Testing ten moments of two boson modes

The a are boson annihilation operators. Does any state have these means?
  (a) ⟨a₂³⟩ = 0, ⟨a₁a₂²⟩ = 0, ⟨a₁a₂³⟩ = 0, ⟨a₁†a₁⟩ = 0.24, ⟨a₂†a₁⟩ = 0.04, ⟨a₂†a₂⟩ = 1.04, ⟨a₁†a₁a₂⟩ = 0.04, ⟨a₂†a₁a₂⟩ = 0.12, ⟨a₂†²a₂²⟩ = 0.64, ⟨a₁†a₂†a₁a₂⟩ = 0.04
  (b) ⟨a₂³⟩ = 0, ⟨a₁a₂²⟩ = 0, ⟨a₁a₂³⟩ = 0, ⟨a₁†a₁⟩ = 0.72, ⟨a₂†a₁⟩ = 0.54, ⟨a₂†a₂⟩ = 0.88, ⟨a₁†a₁a₂⟩ = 0.16, ⟨a₂†a₁a₂⟩ = −0.08, ⟨a₂†²a₂²⟩ = 0.62, ⟨a₁†a₂†a₁a₂⟩ = 0.08
  (c) ⟨a₂³⟩ = 0.2, ⟨a₁a₂²⟩ = 0, ⟨a₁a₂³⟩ = 0.2, ⟨a₁†a₁⟩ = 0.42, ⟨a₂†a₁⟩ = −0.48, ⟨a₂†a₂⟩ = 0.56, ⟨a₁†a₁a₂⟩ = −0.2, ⟨a₂†a₁a₂⟩ = 0.08, ⟨a₂†²a₂²⟩ = 0.26, ⟨a₁†a₂†a₁a₂⟩ = 0.36
  (d) ⟨a₂³⟩ = −0.2, ⟨a₁a₂²⟩ = 0.2, ⟨a₁a₂³⟩ = 0.1, ⟨a₁†a₁⟩ = 0.8, ⟨a₂†a₁⟩ = 0.2, ⟨a₂†a₂⟩ = 0.15, ⟨a₁†a₁a₂⟩ = −0.4, ⟨a₂†a₁a₂⟩ = 0, ⟨a₂†²a₂²⟩ = 0.2, ⟨a₁†a₂†a₁a₂⟩ = 0.3

(a) For A = x₁·a₁ + x₂·a₂ + x₃·a₁a₂ + x₄·a₂†² with real x, every state has ⟨A†A⟩ = xᵀMx ≥ 0. Here Mᵢⱼ is the real part of ⟨Oᵢ†Oⱼ⟩, for the operators O in A. The given means are real, so the adjoint of each operator has the same mean:
  M₁₁ = ⟨a₁†a₁⟩; M₁₂ = ⟨a₂†a₁⟩; M₁₃ = ⟨a₁†a₁a₂⟩; M₁₄ = ⟨a₁a₂²⟩
  M₂₂ = ⟨a₂†a₂⟩; M₂₃ = ⟨a₂†a₁a₂⟩; M₂₄ = ⟨a₂³⟩
  M₃₃ = ⟨a₁†a₂†a₁a₂⟩; M₃₄ = ⟨a₁a₂³⟩
  M₄₄ = 2 + 4⟨a₂†a₂⟩ + ⟨a₂†²a₂²⟩
With the given numbers, M = [[0.24, 0.04, 0.04, 0], [0.04, 1.04, 0.12, 0], [0.04, 0.12, 0.04, 0], [0, 0, 0, 6.8]]. No principal 2 × 2 minor is negative. Completing squares,
  25xᵀMx = 170x₄² + (x₁ + 3x₂ + x₃)² + (1/5)(5x₁ − 2x₂)² + (81/5)x₂².

No square has a negative coefficient, which proves nothing by itself. But the means are those of (2 + a₁† + 3a₂† + a₁†a₂† + a₁†² − 2a₂†²)|0⟩, of squared norm 25.

(b) With the given numbers, M = [[0.72, 0.54, 0.16, 0], [0.54, 0.88, −0.08, 0], [0.16, −0.08, 0.08, 0], [0, 0, 0, 6.14]]. Completing squares,
  50xᵀMx = 307x₄² + 4(2x₁ − x₂ + x₃)² + (5/4)(4x₁ + 7x₂)² − (85/4)x₂².

The squared forms are independent, so a negative coefficient makes xᵀMx negative for some x, and no state has these means. For example, A = a₁ − a₂ − 2a₁a₂ demands −2⟨a₂†a₁⟩ + ⟨a₁†a₁⟩ + ⟨a₂†a₂⟩ + 4⟨a₂†a₁a₂⟩ − 4⟨a₁†a₁a₂⟩ + 4⟨a₁†a₂†a₁a₂⟩ ≥ 0, but −2·0.54 + 0.72 + 0.88 + 4·(−0.08) − 4·0.16 + 4·0.08 = −0.12.

(c) With the given numbers, M = [[0.42, −0.48, −0.2, 0], [−0.48, 0.56, 0.08, 0.2], [−0.2, 0.08, 0.36, 0.2], [0, 0.2, 0.2, 4.5]]. Completing squares,
  50xᵀMx = (1/21)(21x₁ − 24x₂ − 10x₃)² + (1/7)(2x₂ − 26x₃ + 35x₄)² + 2(14x₃ + 5x₄)² − (1426/3)x₃².

No state has these means: A = 2a₁ + 2a₂ + a₁a₂ demands 8⟨a₂†a₁⟩ + 4⟨a₁†a₁⟩ + 4⟨a₂†a₂⟩ + 4⟨a₂†a₁a₂⟩ + 4⟨a₁†a₁a₂⟩ + ⟨a₁†a₂†a₁a₂⟩ ≥ 0, but 8·(−0.48) + 4·0.42 + 4·0.56 + 4·0.08 + 4·(−0.2) + 0.36 = −0.04.

(d) With the given numbers, M = [[0.8, 0.2, −0.4, 0.2], [0.2, 0.15, 0, −0.2], [−0.4, 0, 0.3, 0.1], [0.2, −0.2, 0.1, 2.8]]. Completing squares,
  20xᵀMx = (1/3)(4x₁ + 3x₂ − 4x₄)² + (2/3)(−4x₁ + 3x₃ + x₄)² + (2/25)(6x₁ + 25x₄)² − (72/25)x₁².

No state has these means: A = 3a₁ − 4a₂ + 3a₁a₂ − a₂†² demands 2 − 24⟨a₂†a₁⟩ + 9⟨a₁†a₁⟩ + 20⟨a₂†a₂⟩ − 6⟨a₁a₂²⟩ − 24⟨a₂†a₁a₂⟩ + 18⟨a₁†a₁a₂⟩ + 8⟨a₂³⟩ − 6⟨a₁a₂³⟩ + 9⟨a₁†a₂†a₁a₂⟩ + ⟨a₂†²a₂²⟩ ≥ 0, but 2 − 24·0.2 + 9·0.8 + 20·0.15 − 6·0.2 + 18·(−0.4) + 8·(−0.2) − 6·0.1 + 9·0.3 + 0.2 = −0.3.